Magnetization steps of spins 1 on a 17-site fragment of the face-centred cubic lattice

All 17 sites have spin s = 1. H = Σ J Sᵢ·Sⱼ over 24 bonds:
J = 1 on 1–6, 1–8, 2–5, 2–6, 3–12, 3–13, 4–10, 4–12, 5–6, 5–15, 6–8, 6–14, 6–15, 7–9, 8–9, 8–14, 9–10, 9–11, 10–12, 10–17, 12–13, 12–16, 12–17, 13–16
Bound the lowest energy E(S) of each total spin. With M the total Sᶻ, which M are provably the ground state's in H − hM?

Bounds on E(S) are rounded outwards (lower ones down, upper ones up), and the largest ε is rounded up. Gaps, steps and percentages come from the printed numbers.

The polarized state has E(17) = 24×1 = 24. A magnon Σ uᵢS⁻ᵢ lowers this by ε if εuᵢ = Σⱼ J sⱼ(uᵢ − uⱼ). Here Σⱼ J sⱼ is 2 on {1,2,3,4,14,15,16,17}, 3 on {5,13}, 6 on {6,12}, 1 on {7,11} and 4 on {8,9,10}, which leads to ε(ε − 1)(ε − 2)⁴(ε − 4)²(ε⁴ − 13ε³ + 48ε² − 43ε + 4)(ε⁵ − 18ε⁴ + 113ε³ − 289ε² + 267ε − 68) = 0. The largest ε is just under 7.0758. With each spin split into 2s spins 1/2, magnons are bosons whose hard cores and SᶻSᶻ repulsion (J > 0) only raise the energy, so E(17 − k) ≥ 24 − 7.0758k, and ε is the saturation field.

For S = 11, split H − 3.75M into solvable pieces, whose minima add up to a lower bound. S(A) sums the spins on the sites A, and a ⊗ b → c gives the sizes of two spins and of their sum. M′ is a piece's own M:
  0.375 S₂·S₅ − 0.75M′ is least at 1 ⊗ 1 → 1: 0.375×(−1) − 0.75×1 = −1.125; likewise S₃·S₁₃, S₅·S₁₅ and S₁₃·S₁₆
  0.25 S₅·S(2,15) − 0.75M′ is least at 1 ⊗ 2 → 2: 0.25×(−1) − 0.75×2 = −1.75; likewise S₁₃·S(3,16)
  0.375 S₆·S(1,2,14,15) − 1.5M′ is least at 1 ⊗ 4 → 3: 0.375×(−5) − 1.5×3 = −6.375; likewise S₁₂·S(3,4,16,17)
  0.25 S₆·S(1,2,5,8,14,15) is least at 1 ⊗ 6 → 5: 0.25×(−7) = −1.75; likewise S₁₂·S(3,4,10,13,16,17)
  0.625 S₈·S(1,14) − 1.875M′ is least at 1 ⊗ 2 → 2: 0.625×(−1) − 1.875×2 = −4.375; likewise S₁₀·S(4,17)
  0.75 S₉·S(7,11) − 2.25M′ is least at 1 ⊗ 2 → 2: 0.75×(−1) − 2.25×2 = −5.25
  0.875 S₉·S(8,10) − 0.75M′ is least at 1 ⊗ 2 → 1: 0.875×(−3) − 0.75×1 = −3.375
  0.125 S₉·S(7,8,11) − 0.375M′ is least at 1 ⊗ 3 → 2: 0.125×(−4) − 0.375×2 = −1.25; likewise S₉·S(7,10,11)
  0.1875 S(1,6,8)² − 0.375M′ is least at spin 0: 0.1875×0 − 0.375×0 = 0; likewise S(4,10,12)², S(6,8,14)² and S(10,12,17)²
  0.1875 S(2,5,6)² − 0.75M′ is least at spin 1: 0.1875×2 − 0.75×1 = −0.375; likewise S(3,12,13)², S(5,6,15)² and S(12,13,16)²
Bonds in several pieces get their full J: 2×0.375 + 0.25 = 1 on 1–6, 2–5, 2–6, 5–6, 6–8; 0.625 + 0.375 = 1 on 1–8; 0.75 + 2×0.125 = 1 on 7–9; 0.875 + 0.125 = 1 on 8–9 (and bonds equivalent by symmetry). The pieces' fields total 1.875 + 1.5 + 0.375 = 3.75 on 1, 4, 14, 17; 1.5 + 3×0.75 = 3.75 on 2, 3, 15, 16; 5×0.75 = 3.75 on 5, 13; 1.5 + 2×0.75 + 2×0.375 = 3.75 on 6, 12; 2.25 + 2×0.375 = 3 on 7, 11; 1.875 + 0.75 + 3×0.375 = 3.75 on 8, 10; 2.25 + 0.75 + 2×0.375 = 3.75 on 9. The field missing on single spins costs at most 2×0.75×1 = 1.5. Subtract the squares' s(s+1) terms, 9. The sum is −4×1.125 − 2×1.75 − 2×6.375 − 2×1.75 − 2×4.375 − 5.25 − 3.375 − 2×1.25 − 4×0.375 − 1.5 − 9 = −56.125, so at M = S, E(S) ≥ −56.125 + 3.75S.

A moment bound minimizes ⟨H⟩ requiring only ⟨O†O⟩ ≥ 0 for spin polynomials O of a given degree, and that S² acts as S(S+1) in the moments used. From degree 2 it also uses two facts about a sector's lowest state: ⟨[H, Sᵢ·Sⱼ×Sₖ]⟩ = 0, and ⟨[O, [H, O]]⟩ ≥ 0 for O = Σ c Sᵢ·Sⱼ. At S = 11 the sizes are 39 (<0.1 s) and 1521 (5 s) moments. Certified bounds on E(S), with the pieces retuned for each S:
S | multiplets | magnons ≥ | pieces ≥ | degree 1 ≥ | degree 2 ≥ | trial ≤
16 | 16 | 16.924 | 16.225 | −11.973 | 16.663 | 16.925
15 | 136 | 9.848 | 8.450 | −16.300 | 9.831 | 9.894
14 | 799 | 2.772 | 1.450 | −19.107 | 3.504 | 3.816
13 | 3604 | −4.304 | −4.584 | −21.536 | −2.304 | −2.167
12 | 13,192 | −11.379 | −10.286 | −23.657 | −7.362 | −7.244
11 | 40,528 | −18.455 | −14.875 | −25.487 | −11.362 | −11.262
10 | 106,828 | −25.531 | −18.000 | −27.041 | −13.743 | −13.257
9 | 245,242 | −32.607 | −20.500 | −28.332 | −15.789 | −15.252
8 | 495,312 | −39.683 | −22.800 | −29.381 | −17.540 | −17.152
7 | 885,768 | −46.758 | −24.800 | −30.210 | −19.006 | −18.626
6 | 1,406,886 | −53.834 | −26.467 | −30.845 | −20.196 | −19.619
5 | 1,983,696 | −60.910 | −27.600 | −31.314 | −21.120 | −20.612
4 | 2,469,624 | −67.986 | −28.000 | −31.643 | −21.799 | −21.483
3 | 2,677,704 | −75.062 | −28.000 | −31.855 | −22.220 | −22.016
2 | 2,448,816 | −82.137 | −28.000 | −31.968 | −22.438 | −22.294
1 | 1,730,787 | −89.213 | −28.000 | −32.001 | −22.538 | −22.449
0 | 625,992 | −96.289 | −28.000 | −31.832 | −22.434 | −22.311

Relative to the spectrum's width, about 24 + 22.449 = 46.449, the worst gaps to the trial energies are 159% for magnons (at S = 0), 15% for pieces (at S = 5), 62% for degree 1 (at S = 16) and 1.2% for degree 2 (at S = 6).

M = S is lowest wherever its trial energy − hS is below the lower bound − hS′ of every other spin S′. That proves these steps below saturation:
  M = 1 between h = 0 and −22.438 + 22.449 = 0.011
  M = 11 between h = −11.262 + 13.743 = 2.481 and −7.362 + 11.262 = 3.9
  M = 12 between h = −7.244 + 11.362 = 4.118 and −2.304 + 7.244 = 4.94
  M = 13 between h = −2.167 + 7.362 = 5.195 and 3.504 + 2.167 = 5.671
  M = 15 between h = 9.894 − 3.504 = 6.39 and 16.924 − 9.894 = 7.03
The widest of these, at 11/17 of the full M, spans 20% of the saturation field. With the upper and lower bounds swapped, the same test shows that S = 0 is never lowest at any h ≥ 0. The table leaves M = 2, 3, 4, 5, 6, 7, 8, 9, 10, 14 and 16 undecided.